Frustrating spins 1 on a pair of butterflies sharing a wing tip

All 7 sites have spin s = 1. H = Σ J Sᵢ·Sⱼ over 10 bonds:
J = 2 on 1–3, 2–4, 4–5, 5–7
J = 1 on 1–2, 5–6
J = x on 1–4, 2–3, 4–6, 6–7
As x rises from 0, bound the first point x* at which the ground state's total spin changes.

Bounds are rounded outwards (lower ones down, upper ones up), and the intercepts and slopes of the states' lines are rounded up.

Write H = A + xB. For x ≤ 0, Lieb–Mattis applies to the sublattices {1,4,6,7} and {2,3,5}, of spins 4×1 = 4 and 3×1 = 3, so S = 1. Let E be the lowest energy with S = 1, and F that of the other 7 sectors. Certified diagonalization (<0.1 s) gives, at x = 0:
S | multiplets | energy ≥ | slope ⟨B⟩ ≤
0 | 36 | −13.025 | 0.514
1 | 91 | −14.358 | 2.942
2 | 105 | −13.435 | 2.893
3 | 84 | −11.174 | 3.201
4 | 49 | −7.719 | 3.249
The 3 sectors left out have energy ≥ −3.031.

Split B into solvable pieces, with S(…) summing spins:
  S₆·S(4,7) ≥ −1×(2 + 1) = −3
  S₁·S₄ ≥ −1×(1 + 1) = −2
  S₂·S₃ ≥ −1×(1 + 1) = −2
So B ≥ −3 − 2 − 2 = −7. By Weyl, F ≥ −13.435 − 7x while E's state at x = 0 gives E ≤ −14.357 + 2.942x, so x* ≥ 0.922/9.942 ≥ 0.0927.

E and F are concave, so they lie above their chords and below their states' lines ⟨A⟩ + x⟨B⟩. The spin holds while one of E's lines is under F's chords, and has changed once one of F's lines is under E's chords.
x = 2: E ≥ −19.379 with line −8.689 − 5.344x, and F ≥ −17.144 (S = 0) with line −8.571 − 4.285x.
  −14.357 + 2.942x minus F's chord is −0.922 at 0 and 8.671 at 2, so x* ≥ 2×0.922/9.593 ≥ 0.19.
x = 1: E ≥ −14.579 with line −10.77 − 3.808x, and F ≥ −13.814 (S = 0) with line −11.312 − 2.501x.
  −14.357 + 2.942x minus F's chord is −0.922 at 0 and 2.399 at 1, so x* ≥ 1×0.922/3.321 ≥ 0.27.
x = 0.5: E ≥ −13.415 with line −13.354 − 0.12x, and F ≥ −13.015 (S = 0) with line −12.693 − 0.641x.
  [0, 0.5] is safe: at worst, where two of E's lines meet at 1.003/3.062, −13.393 < −13.160.
  [0.5, 1] is safe: at worst, where two of E's lines meet at 2.584/3.688, −13.438 < −13.336.
  [1, 2] is safe: at worst, at 1, −14.578 < −13.814.

So S = 1 for every x up to 2, and x* is larger, if it exists. Classical spins start to cant near 0.400. Further diagonalization finds a ground state with S = 1 at x = 3, 5 and 10.